Certifying the spin gap of a C₉H₇ radical with one triangle and one heptagon in the Pariser–Parr–Pople model

The molecule is C₉H₇, with the SMILES [CH2]C1=C2C=C2C=CC=C1. Its nine carbons, numbered in that order, have one π orbital each, and the 10 bonds are 1–2–…–9, 2–9 and 3–5. The Hamiltonian is H = −t Σ hᵢⱼ + U Σ nᵢ↑nᵢ↓ + Σ Vᵢⱼ(nᵢ − 1)(nⱼ − 1), where hᵢⱼ = Σσ (c†ᵢσ cⱼσ + h.c.) hops along a bond. Here t = 2.4 eV and U = 11.26 eV. The geometry is idealized as flat, with bonds of 1.4 Å, regular rings and radial bonds from the rings. The last sum has each pair of atoms once. At r Å apart, Vᵢⱼ is Ohno's form U/√(1 + (Ur/14.4)²) rounded to 0.01 eV, which at the shortest distances gives 7.59 eV at 1.40 Å, 5.35 eV at 2.37 Å and 5.09 eV at 2.523 Å.

For nine π electrons in this finite lattice model, E(S) is the lowest energy with total spin S. Which spin lies lowest, and by how much?

Bounds are rounded outwards (lower ones down, upper ones up). Gaps and percentages come from the rounded numbers.

The Hückel levels are −5.866, −3.883, −3.461, −1.000, 0.777, 1.483, 2.759, 4.390 and 4.800 eV, so nine free electrons leave an open shell, with one in the orbital at 0.777 eV. Atom by atom, the frontier orbital is (0.37, −0.12, 0.16, 0.34, −0.27, −0.41, 0.40, 0.28, −0.49) at 0.777 eV. The odd ring on atoms 3, 4 and 5 puts the graph outside Lieb's theorem. The table has the first four of the five possible spins.

S | multiplets | free electrons | E(S) ≤ (numerical eigenvector)
1/2 | 8,820 | −27.64 | −19.348
3/2 | 5,760 | −25.16 | −17.858
5/2 | 1,215 | −18.94 | −12.979
7/2 | 80 | −10.67 | −7.218

The trial states suggest Δ = E(3/2) − E(1/2) ≈ 1.490 eV, but a positive lower bound on Δ needs a lower bound on E(3/2) above −19.348 eV. We minimize ⟨H⟩ over moments for which ⟨A†B⟩ is a positive semidefinite matrix, and verify the dual solution in interval arithmetic. The sector enters as ⟨A†Z⟩ = 0 for Z = Σnᵢ − 9 and the total Sᶻ − S and S⁺, which annihilate a multiplet's top state. Rung 0 draws A and B from 1, cᵢσ, nᵢ, nᵢ↑nᵢ↓, cᵢ↑cᵢ↓ and the spins Sᵢ, and each later rung adds a family, all together with adjoints, spin-rotated images and i ↔ j.

rung | added | moments | seconds | E(1/2) ≥ | E(3/2) ≥ | Δ ≥ | Δ ≤
0 | – | 495 and 495 | 0.7 | −26.993 | −25.004 | −5.656 | 9.135
1 | nᵢ↓cᵢ↑ on the 9 atoms | 711 and 711 | 1.1 | −23.233 | −21.386 | −2.038 | 5.375
2 | c†ᵢσ cⱼσ′ and cᵢσ cⱼσ′ on the 10 bonds | 2057 and 2057 | 16 | −20.867 | −18.814 | 0.534 | 3.009
3 | Sᶻᵢcⱼ↑ + S⁻ᵢcⱼ↓ on the 10 bonds | 2865 and 2865 | 24 | −20.499 | −18.680 | 0.668 | 2.641
4 | nᵢcⱼ↑ on the 10 bonds | 4205 and 4205 | 74 | −20.227 | −18.444 | 0.904 | 2.369

Rung 2 is the first to prove Δ > 0, and the last bracket is 98% as wide as the expected gap. For the other spins, rung 1 without the condition on S⁺ gives E(S) ≥ −16.149 eV for all S ≥ 5/2. So the ground state is a doublet, and these bounds put every other spin at least 0.904 eV higher. The differences of each rung's two lower bounds, 1.847, 2.053, 1.819 and 1.783 eV from rung 1 on, are only estimates. At rung 2, a rotation-invariant mixture with only ⟨S²⟩ ≥ 15/4 has 877 moments and gives E(3/2) ≥ −20.558 eV, a loss of 1.744 eV. Keeping Sᶻ = 3/2 but dropping the condition on S⁺ gives −18.824 eV, a loss of 0.010 eV.

Some uncertified moments at rung 4, beside the trial states', are:

moment | S = 1/2, optimum | S = 1/2, trial | S = 3/2, optimum | S = 3/2, trial
⟨Sᶻ₁⟩ | 0.182 | 0.072 | 0.390 | 0.399
⟨Sᶻ₂⟩ | −0.022 | −0.027 | 0.031 | 0.006
⟨Sᶻ₃⟩ | 0.045 | 0.025 | 0.168 | 0.207
⟨Sᶻ₄⟩ | 0.052 | 0.033 | 0.232 | 0.213
⟨Sᶻ₅⟩ | 0.060 | 0.132 | 0.061 | 0.031
⟨Sᶻ₆⟩ | 0.005 | −0.034 | 0.178 | 0.203
⟨Sᶻ₇⟩ | 0.086 | 0.176 | 0.129 | 0.119
⟨Sᶻ₈⟩ | −0.014 | −0.055 | 0.110 | 0.095
⟨h₁₂⟩ | 1.279 | 1.514 | 0.847 | 0.857
⟨h₂₃⟩ | 0.903 | 0.670 | 1.093 | 1.124
⟨h₂₉⟩ | 0.948 | 0.851 | 1.055 | 1.048
⟨h₃₄⟩ | 1.227 | 1.540 | 0.775 | 0.733
⟨h₃₅⟩ | 0.750 | 0.670 | 0.720 | 0.602
⟨h₄₅⟩ | 0.913 | 0.672 | 1.049 | 1.225
⟨h₅₆⟩ | 1.197 | 1.360 | 1.105 | 1.115
⟨h₆₇⟩ | 1.178 | 1.060 | 1.007 | 0.945
electrons per orbital at −1.000 | 1.750 | 1.795 | 1.049 | 1.020
electrons per orbital at 0.777 | 0.811 | 0.926 | 0.960 | 0.978
electrons per orbital at 1.483 | 0.391 | 0.202 | 0.895 | 0.961
electrons per orbital at 2.759 | 0.089 | 0.116 | 0.194 | 0.103
electrons per orbital at 4.390 | 0.035 | 0.053 | 0.042 | 0.050

For the plain Hubbard model on the same graph, in units of t, the first rungs give these lower bounds on Δ.

model | E(1/2) ≤ | E(3/2) ≤ | difference | rung 1 | rung 2
Hubbard, U = 1t | −9.409 | −8.643 | 0.766 | 0.662 | 0.675
Hubbard, U = 2t | −7.631 | −7.060 | 0.571 | 0.224 | 0.300
Hubbard, U = 4t | −5.188 | −4.774 | 0.414 | −0.363 | −0.139